Ground-state conditions on ⟨Z⟩ for the spin-1/2 XXZ model in a field on the pendant-spin ruby lattice, J = (1, 1, 1), Δ = 2, h = 5

Spins 1/2 with Pauli matrices X, Y, Z sit on the infinite ruby lattice with one extra site hanging from every site. Its 2D cell has twelve sites (A1 to A6, B1 to B6), and A4(0,1) is A4 shifted by (0,1) cells. Each cell's 18 bonds form three symmetry classes:
class 1, J₁ = 1: A1–A3, A1–A6, A2–A4, A2–A5, A3–A6, A4–A5 (making triangles)
class 2, J₂ = 1: A1–A2, A1–A4(0,1), A2–A3(−1,0), A3–A5(0,1), A4–A6(−1,0), A5–A6 (making hexagons)
class 3, J₃ = 1: A1–B1, A2–B2, A3–B6, A4–B3, A5–B4, A6–B5 (to the pendant sites, making dimers)
H = Σ J (XᵢXⱼ + YᵢYⱼ + Δ ZᵢZⱼ) − h Σ Zᵢ counts each bond once, with Δ = 2 and h = 5. Bound m(B), the mean of ⟨Z⟩ over the B sites, from both sides, for every periodic state that has the least energy per site, e.

Bounds and ranges are rounded outwards (lower ends down, upper ends up), and a tiny safety margin can shift even round values. Widths and percentages come from the printed numbers.

Let t₁, t₂, t₃ be the means of ⟨XX + YY⟩ over each class, z₁, z₂, z₃ those of ⟨ZZ⟩ over each class and m(A), m(B) those of ⟨Z⟩ over each letter's sites. Then e = 0.5 t₁ + 0.5 t₂ + 0.5 t₃ + z₁ + z₂ + z₃ − 2.5 m(A) − 2.5 m(B). Averaged over spin rotations about z, a bond has ⟨XX⟩ = ⟨YY⟩ = t/2. A ground state is stationary, ⟨[H, O]⟩ = 0 for any local O. It is also stable, ⟨P†[H, P]⟩ ≥ 0, as no local operator P can lower its energy (Bratteli–Kishimoto–Robinson). Both conditions are linear in the state, so they survive averaging over symmetries.

Call B1 site 0 and its neighbour A1 site 1. Then
  [H, X₀]/2i = −5Y₀ + 2Y₀Z₁ − Z₀Y₁
  [H, Y₀]/2i = 5X₀ − 2X₀Z₁ + Z₀X₁
For P = aX₀ + ibY₀, stability reads a²(5m(B) − 2z₃ − 0.5 t₃) + 2ab(−5 + 2m(A)) + b²(5m(B) − 2z₃ − 0.5 t₃) ≥ 0 for all real a and b. In particular a = ±b gives 10m(B) − 4z₃ − t₃ − 10 + 4m(A) ≥ 0 and 10m(B) − 4z₃ − t₃ + 10 − 4m(A) ≥ 0.
Stationarity of Y₀X₁, with equivalent strings merged and A3 as site 2 and A2 as site 4, is
  m(B) − m(A) + 4⟨Y₀Y₁Z₂⟩ + 4⟨Y₀Y₁Z₄⟩ − 2⟨Y₀Z₁Y₂⟩ − 2⟨Y₀Z₁Y₄⟩ = 0.

Any state bounds e from above. These repeat a unit along the given cell vectors, perhaps with commuting or disjoint gates on top, so that interval arithmetic can evaluate them on the infinite lattice.
optimized unit | repeated by | e ≤
24 unentangled spins | (1,0) (1,−2) | −3.8360
24 spins with 36 commuting gates exp(−iθSᶻSᶻ), one a bond, in local axes | (1,0) (1,−2) | −4.1212
two 12-site clusters | (1,0) (1,−2) | −4.0494
two 12-site clusters joined by four 4-site gates | (1,0) (1,−2) | −4.1539

The matrix ⟨P†Q⟩ over any list of operators is positive semidefinite in every state. A ground state averaged over symmetries keeps its energy, so entries can be equated under translations and 12 point operations, and many vanish or coincide by spin symmetries and time reversal. Optimizing over the remaining entries, or moments, is a semidefinite program, whose dual certificate is verified in interval arithmetic. Lists are centred on A1 and B1, with 1 included, and reach is the sum of an operator's sites' distances from the centre, in bonds. This positivity uses X, Y, Z to reach 2 (54+18); H's own bond strings to reach 2 (18+3); other Pauli strings on bonds to reach 2 (36+6); products of spins two steps apart to reach 2 (189+36). Stability uses X, Y, Z to reach 1 (18+6); bond strings to reach 2 (54+9). The equations come from those short products O of two listed operators whose commutator needs no new moment. Each row minimizes and maximizes m(B), and also e where no trial energy is assumed.
row | constraints | moments | equations | m(B) | width, of the possible 2 | e | seconds for m(B)
1 | positivity, and e at most the unentangled state's | 981 | 0 | 0.508 to 1.000 | 25% | ≥ −4.4230 | 1
2 | positivity, and e at most the best trial state's | 981 | 0 | 0.733 to 1.000 | 13% | ≥ −4.4230 | 2
3 | positivity and stationarity, with no trial state | 981 | 24 | −1.000 to 1.000 | 100% | −4.4181 to 8.0001 | 2
4 | row 3, and stability for P on one site | 981 | 24 | 0.878 to 0.997 | 6.0% | −4.4181 to −2.7601 | 3
5 | row 3, and stability for sums of one-site operators | 981 | 24 | 0.880 to 0.995 | 5.8% | −4.4181 to −2.8518 | 2
6 | row 5, with bond strings in those sums | 1226 | 43 | 0.882 to 0.995 | 5.7% | −4.4167 to −3.2424 | 4
7 | row 6 without stationarity | 1226 | 0 | 0.882 to 0.995 | 5.7% | −4.4196 to −3.2402 | 3
8 | row 6, and e at most the best trial state's | 1226 | 43 | 0.916 to 0.993 | 3.9% | ≥ −4.4167 | 4
9 | row 8 with longer lists | 3041 | 118 | 0.921 to 0.993 | 3.6% | ≥ −4.3797 | 45

Row 9 takes H's own bond strings to reach 4 (69+18); three-spin products to reach 2 (270+0) for positivity and X, Y, Z to reach 2 (54+18) for stability. The trial energy alone (row 2) leaves a window of 0.267, stability and stationarity alone (row 6) leave 0.113, and together (row 8) they leave 0.077. With no wavefunction at all, the conditions prove e ≤ −3.2424, which is weaker than even the unentangled state.

The rows' certificates aren't printed. Row 9 gives the best lower bound on e, and a trial state the best upper one. So −4.3797 ≤ e ≤ −4.1539, which is 0.3179 to 0.5437 below the unentangled state's −3.8360. Diagonalizing 12 sites with periods (1,0) (0,1) gives an uncertified −3.9817, which the upper bound rules out for the infinite lattice.
The result is 0.921 ≤ m(B) ≤ 0.993, from row 9. The unentangled state has 0.999, which is ruled out, and the best trial state has 0.963. Row 8 also bounds other symmetry-averaged means:
mean | proved range
t₁ | −0.662 to 0.179
t₂ | −1.266 to −0.134
t₃ | −0.561 to −0.135
XX on A1–B5 (2 steps apart) | −0.040 to 0.105
XX on A1–A5 (2 steps apart) | −0.190 to 0.397
XX on A1–B4 (3 steps apart) | −0.142 to 0.088

At other fields, row 6 needs no trial state to give:
h | m(B) | e | width of e's range, relative to its lower end
2 | −0.180 to 0.988 | −2.9460 to −1.9638 | 33%
3 | 0.185 to 0.993 | −3.3689 to −2.1185 | 37%
4 | 0.738 to 0.994 | −3.8786 to −2.6381 | 32%
6 | 0.935 to 0.996 | −4.9839 to −3.8963 | 22%
7 | 0.960 to 0.996 | −5.5831 to −4.6080 | 17%
9 | 0.982 to 0.998 | −6.8714 to −6.2179 | 9.5%